Do the charges −1, −1.05 and 3/2 bind at masses 1, 2/3 and 4?

In the 3D continuum (ħ = 1), three particles with masses 1, 2/3 and 4 and charges −1, −1.05 and 3/2 have
H = p₁²/2 + 3p₂²/4 + p₃²/8 + 1.05/r₁₂ − 3/(2r₁₃) − 1.575/r₂₃.
E is the bottom of the spectrum at zero total momentum.

Final and intermediate bounds are rounded outwards (lower ones down, upper ones up), with their coefficients rounded in the safe direction and the masses around a fixed centre up. Percentages come from the printed numbers.

1. The threshold. The atom 13 has reduced mass 0.8 and energy −0.9 and the atom 23 has reduced mass 4/7 and energy −0.70875, so binding means E < −0.9. Far away, particle 2 feels −0.525/r, which guarantees some binding but not how much.

2. One exponential. Any state's mean energy bounds E from above. Put r₁₂ = x + y, r₁₃ = x + z, r₂₃ = y + z, with volume r₁₂r₁₃r₂₃ dx dy dz. For the weight exp(−αx − βy − γz), let Π = αβγ. In units of 1/Π³, the overlap (the integral of 1) is 2(α + β + γ)(αβ + αγ + βγ) − 4Π, and the integral of 1/r₁₂ is 2α²β² + (α + β + γ)Π. By parts, ψ = e^(−F) has ⟨p²⟩ = ⟨∇²F⟩/2. Between two exponentials with exponents a, b and a′, b′ at a particle, its p² gives (a + b)(a′ + b′) − (ab′ + a′b)(1 − cos θ), with θ the angle there, and the integral of 1 − cos θ₁ is 4α²(β + γ). Take ψ = exp(r₁₂/2 − 5r₁₃ − 3r₂₃).
ψ² has (α, β, γ) = (9, 5, 16), Π = 720 and overlap 2·30·269 − 4·720 = 13260. 1/r₁₂ gives 2·45² + 21600 = 25650, 1/r₁₃ gives 2·144² + 21600 = 63072 and 1/r₂₃ gives 2·80² + 21600 = 34400.
Then p₁² gives −(1/2)·25650 + 5·63072 = 302535, p₂² gives −(1/2)·25650 + 3·34400 = 90375 and p₃² gives 5·63072 + 3·34400 = 418560. The kinetic energy is (1/2)·302535 + (3/4)·90375 + (1/8)·418560 = 1085475/4 and the net attraction is −1.05·25650 + (3/2)·63072 + 1.575·34400 = 243711/2.
Multiplying the exponents by λ gives ⟨H⟩ ≤ 20.4653λ² − 9.18970λ. At λ ≈ 0.2245, E ≤ −9.18970²/(4·20.4653) ≤ −1.0316. That is 14.6% below −0.9.

3. Two exponentials. Take ψ = φ + 2χ/3, with φ = exp(−6r₁₃ − 2r₂₃) and χ = exp(r₁₂ − 4r₁₃ − 6r₂₃).
φ² has (α, β, γ) = (12, 4, 16), Π = 768 and overlap 2·32·304 − 4·768 = 16384. 1/r₁₂ gives 2·48² + 24576 = 29184, 1/r₁₃ gives 2·192² + 24576 = 98304 and 1/r₂₃ gives 2·64² + 24576 = 32768.
Then p₁² gives 6·98304 = 589824, p₂² gives 2·32768 = 65536 and p₃² gives 6·98304 + 2·32768 = 655360. The kinetic energy is (1/2)·589824 + (3/4)·65536 + (1/8)·655360 = 425984 and the net attraction is −1.05·29184 + (3/2)·98304 + 1.575·32768 = 168422.4.
φχ has (α, β, γ) = (9, 7, 18), Π = 1134 and overlap 2·34·351 − 4·1134 = 19332. 1/r₁₂ gives 2·63² + 38556 = 46494, 1/r₁₃ gives 2·162² + 38556 = 91044 and 1/r₂₃ gives 2·126² + 38556 = 70308. The three 1 − cos θ give 8100, 5292 and 20736.
Then p₁² gives 18·19332 + 6·8100 = 396576, p₂² gives 10·19332 + 2·5292 = 203904 and p₃² gives 80·19332 − 44·20736 = 634176. The kinetic energy is (1/2)·396576 + (3/4)·203904 + (1/8)·634176 = 430488 and the net attraction is −1.05·46494 + (3/2)·91044 + 1.575·70308 = 198482.4.
χ² has (α, β, γ) = (6, 10, 20), Π = 1200 and overlap 2·36·380 − 4·1200 = 22560. 1/r₁₂ gives 2·60² + 43200 = 50400, 1/r₁₃ gives 2·120² + 43200 = 72000 and 1/r₂₃ gives 2·200² + 43200 = 123200.
Then p₁² gives −50400 + 4·72000 = 237600, p₂² gives −50400 + 6·123200 = 688800 and p₃² gives 4·72000 + 6·123200 = 1027200. The kinetic energy is (1/2)·237600 + (3/4)·688800 + (1/8)·1027200 = 763800 and the net attraction is −1.05·50400 + (3/2)·72000 + 1.575·123200 = 249120.
Relative to φ², the other two have the weights (4/3)·(128/189)³ ≈ 0.414174382 and (4/9)·(16/25)³ ≈ 0.116508444. The sums are about 27019.25 for the norm, 693270.3 for the kinetic energy and 279653.3 for the attraction.
Multiplying the exponents by λ gives ⟨H⟩ ≤ 25.6584λ² − 10.3501λ. At λ ≈ 0.2017, E ≤ −10.3501²/(4·25.6584) ≤ −1.0437.

4. Bazley's lower bound. Since p₃² = (p₁ + p₂)² = p₁²/4 − p₂²/3 + (4/3)((3/4)p₁ + p₂)², the kinetic energy is at least that of masses 0.942 and 0.706 around a fixed centre. Without 1.05/r₁₂ the ground state is exp(−1.413r₁₃ − 1.11195r₂₃), at −1.05975 − 0.875660625 = −1.935410625, and the next level is 0.65674546875 higher. The bare ground state has ⟨r₁₂⟩ = 3/2.826 + 3/2.2239 − (3·1.413² + 7·1.413·1.11195 + 3·1.11195²)/(2·2.52495³) ≤ 1.768, so by Cauchy–Schwarz 1.05/r₁₂ is at least 1.05/1.768 times its projector. That lifts this one state and leaves the next level where it is.
E ≥ −1.935410625 + min(1.05/1.768, 0.65674546875) ≥ −1.3416.

Result: −1.3416 ≤ E ≤ −1.0437. The system is bound by at least 1.0437 − 0.9 = 0.1437, or about 16.0% of the atom's binding energy. A large basis gives −1.0499 (uncertified), so the proof finds about 96% of the binding.
Step 3's state has ⟨1/r₁₂⟩ ≤ 0.406, ⟨1/r₁₃⟩ ≈ 1.08 and ⟨1/r₂₃⟩ ≈ 0.569. So it stays below −0.9 while the coefficient of 1/r₁₂ is under 1.05 + 0.1437/0.406 ≥ 1.40.

Second case. Three particles with masses 1, 2/3 and 4 and charges −1, −1.2 and 3/2 have
H = p₁²/2 + 3p₂²/4 + p₃²/8 + 1.2/r₁₂ − 3/(2r₁₃) − 1.8/r₂₃.

1. The threshold. The atom 13 has reduced mass 0.8 and energy −0.9 and the atom 23 has reduced mass 4/7 and energy −162/175, so binding means E < −162/175 ≈ −0.9257. Far away, particle 1 feels −0.3/r, which guarantees some binding but not how much.

2. One exponential. Take ψ = exp(r₁₂/2 − 4r₁₃ − 3r₂₃).
ψ² has (α, β, γ) = (7, 5, 14), Π = 490 and overlap 2·26·203 − 4·490 = 8596. 1/r₁₂ gives 2·35² + 12740 = 15190, 1/r₁₃ gives 2·98² + 12740 = 31948 and 1/r₂₃ gives 2·70² + 12740 = 22540.
Then p₁² gives −(1/2)·15190 + 4·31948 = 120197, p₂² gives −(1/2)·15190 + 3·22540 = 60025 and p₃² gives 4·31948 + 3·22540 = 195412. The kinetic energy is (1/2)·120197 + (3/4)·60025 + (1/8)·195412 = 518175/4 and the net attraction is −1.2·15190 + (3/2)·31948 + 1.8·22540 = 70266.
Multiplying the exponents by λ gives ⟨H⟩ ≤ 15.0703λ² − 8.17426λ. At λ ≈ 0.2712, E ≤ −8.17426²/(4·15.0703) ≤ −1.1084. That is 19.7% below −162/175.

3. Two exponentials. Take ψ = φ + 0.8χ, with φ = exp(r₁₂ − 5r₁₃ − 7r₂₃) and χ = exp(−8r₁₃ − 3r₂₃).
φ² has (α, β, γ) = (8, 12, 24), Π = 2304 and overlap 2·44·576 − 4·2304 = 41472. 1/r₁₂ gives 2·96² + 101376 = 119808, 1/r₁₃ gives 2·192² + 101376 = 175104 and 1/r₂₃ gives 2·288² + 101376 = 267264.
Then p₁² gives −119808 + 5·175104 = 755712, p₂² gives −119808 + 7·267264 = 1751040 and p₃² gives 5·175104 + 7·267264 = 2746368. The kinetic energy is (1/2)·755712 + (3/4)·1751040 + (1/8)·2746368 = 2034432 and the net attraction is −1.2·119808 + (3/2)·175104 + 1.8·267264 = 599961.6.
φχ has (α, β, γ) = (12, 9, 23), Π = 2484 and overlap 2·44·591 − 4·2484 = 42072. 1/r₁₂ gives 2·108² + 109296 = 132624, 1/r₁₃ gives 2·276² + 109296 = 261648 and 1/r₂₃ gives 2·207² + 109296 = 194994. The three 1 − cos θ give 18432, 11340 and 44436.
Then p₁² gives 32·42072 + 8·18432 = 1493760, p₂² gives 18·42072 + 3·11340 = 791316 and p₃² gives 132·42072 − 71·44436 = 2398548. The kinetic energy is (1/2)·1493760 + (3/4)·791316 + (1/8)·2398548 = 3280371/2 and the net attraction is −1.2·132624 + (3/2)·261648 + 1.8·194994 = 584312.4.
χ² has (α, β, γ) = (16, 6, 22), Π = 2112 and overlap 2·44·580 − 4·2112 = 42592. 1/r₁₂ gives 2·96² + 92928 = 111360, 1/r₁₃ gives 2·352² + 92928 = 340736 and 1/r₂₃ gives 2·132² + 92928 = 127776.
Then p₁² gives 8·340736 = 2725888, p₂² gives 3·127776 = 383328 and p₃² gives 8·340736 + 3·127776 = 3109216. The kinetic energy is (1/2)·2725888 + (3/4)·383328 + (1/8)·3109216 = 2039092 and the net attraction is −1.2·111360 + (3/2)·340736 + 1.8·127776 = 607468.8.
Relative to φ², the other two have the weights 1.6·(64/69)³ ≈ 1.276770 and 0.64·(12/11)³ ≈ 0.8308941. The sums are about 130577.7 for the norm, 5822841 for the kinetic energy and 1850736 for the attraction.
Multiplying the exponents by λ gives ⟨H⟩ ≤ 44.5930λ² − 14.1734λ. At λ ≈ 0.1589, E ≤ −14.1734²/(4·44.5930) ≤ −1.1262.

4. Bazley's lower bound. Since p₃² = (p₁ + p₂)² = p₁²/5 − p₂²/4 + (5/4)(0.8p₁ + p₂)², the kinetic energy is at least that of masses 0.953 and 0.696 around a fixed centre. Without 1.2/r₁₂ the ground state is exp(−1.4295r₁₃ − 1.2528r₂₃), at −1.072125 − 1.12752 = −2.199645, and the next level is 0.80409375 higher. The bare ground state has ⟨r₁₂⟩ = 3/2.859 + 3/2.5056 − (3·1.4295² + 7·1.4295·1.2528 + 3·1.2528²)/(2·2.6823³) ≤ 1.642, so by Cauchy–Schwarz 1.2/r₁₂ is at least 1.2/1.642 times its projector.
E ≥ −2.199645 + min(1.2/1.642, 0.80409375) ≥ −1.4689.

Result: −1.4689 ≤ E ≤ −1.1262. The system is bound by at least 1.1262 − 162/175 ≥ 0.2004, or about 21.6% of the atom's binding energy. A large basis gives −1.1350 (uncertified), so the proof finds about 96% of the binding.
Step 3's state has ⟨1/r₁₂⟩ ≤ 0.465, ⟨1/r₁₃⟩ ≈ 0.964 and ⟨1/r₂₃⟩ ≈ 0.757. So it stays below −162/175 while the coefficient of 1/r₁₂ is under 1.2 + 0.2004/0.465 ≥ 1.63.